A one-dimensional cluster ABC with contact forces

The real line holds one particle A of mass 5, one particle B of mass 3 and one particle C of mass 2. H = Σpᵢ²/2mᵢ + Σgᵢⱼδ(xᵢ − xⱼ) over three pairs (ħ = 1), where g(AB) = −4, g(AC) = 0 and g(BC) = −1. Is ABC stable, and where is the bottom E of its spectrum?

Decimal bounds, including those on the margin of stability, are rounded outwards (lower ones down, upper ones up). Percentages come from the printed bounds.

A pair of reduced mass μ has the cusp exp(−κ|x|), with κ = −μg: κ(AB) = 4 × 15/8 = 15/2, κ(AC) = 0 × 10/7 = 0 and κ(BC) = 1 × 6/5 = 6/5. So AB is bound at −½ × 15/2 × 4 = −15 and BC is bound at −½ × 6/5 × 1 = −3/5.

Hall–Post: the internal kinetic energy is the sum of the pairs' relative ones with weights (mᵢ + mⱼ)/10, and each weight divides that pair's energy. That gives E ≥ −15/(4/5) − (3/5)/(1/2) = −399/20 = −19.9500.

Barta: E is at least the least Hψ/ψ of any positive ψ. The product ψ of the three cusps cancels every δ, and decays in each gap at the rate a = Σκ of the pairs spanning it. With vᵢ = −∂ᵢ ln ψ/mᵢ, the three orderings up to reflection have
ordering | a | v | Hψ/ψ = −Σ½mv² | probability
ABC | 15/2, 6/5 | −3/2, 21/10, 3/5 | −45/8 − 1323/200 − 9/25 = −63/5 | 1/2
ACB | 15/2, 87/10 | −3/2, −3/5, 29/10 | −45/8 − 9/25 − 2523/200 = −93/5 | 2/29
BAC | 87/10, 6/5 | −29/10, 3/2, 3/5 | −2523/200 − 45/8 − 9/25 = −93/5 | 25/58
The least value, in ACB and BAC, proves E ≥ −93/5 = −18.6000. The probabilities go as 1/Πa, and averaging gives E ≤ −78/5 = −15.6000.

The v need not be a gradient. Squaring ∂ᵢ + mᵢvᵢ proves E ≥ −max Σ½mv² whenever the separation speeds of two neighbours, before and after their exchange, add up to at least −2g: 8 for AB, 0 for AC and 2 for BC. The optimum rounds to this, with v reversed and negated in mirror images.
ordering | v | Σ½mv²
ABC | −1.71, 2.26, 0.88 | 15.74605
ACB | −1.34, −0.69, 2.69 | 15.81925
BAC | −2.69, 1.34, 0.69 | 15.81925
In BAC, for instance, BA has 4.03 + 3.97 = 8 with ABC and AC has −0.65 + 0.65 = 0 with BCA. Hence E ≥ −15.81925.

For an upper bound, let the rate in a gap depend freely on the two groups that it separates: a = 8.1 for A–BC, 8.3 for B–AC and 1.5 for C–AB.
ordering | probability | v | Σ½mv² | contacts Σga
ABC | 0.4637 | −1.62, 2.2, 0.75 | 14.38 | −32.4 − 1.5 = −33.9
ACB | 0.0838 | −1.62, −0.1, 83/30 | 18.05 | −8.3
BAC | 0.4525 | −83/30, 1.36, 0.75 | 16.67 | −33.2
The unrounded entries give E ≤ −15.7131, and sums of 3, 8 and 24 such functions give −15.7283, −15.7405 and −15.7421 (0.58 s).

Against E ≤ −15.7421, relative gaps are 27% for Hall–Post, 18% for Barta and 0.29% for the unrounded v, whose bound is −15.7872 (8 ms). Uncertified, the optimum's multipliers (and the trial state) give probability 0.465 (0.459) to BAC, 0.439 (0.454) to ABC and 0.096 (0.087) to ACB, while ⟨δ⟩ is 7.51 (7.51) for AB, 1.29 (1.32) for AC and 1.55 (1.44) for BC.

Thresholds are −15 for C + AB, −3/5 for A + BC and 0 for B + AC. So ABC is stable, by at least 0.7421 and at most 0.7872, against C + AB.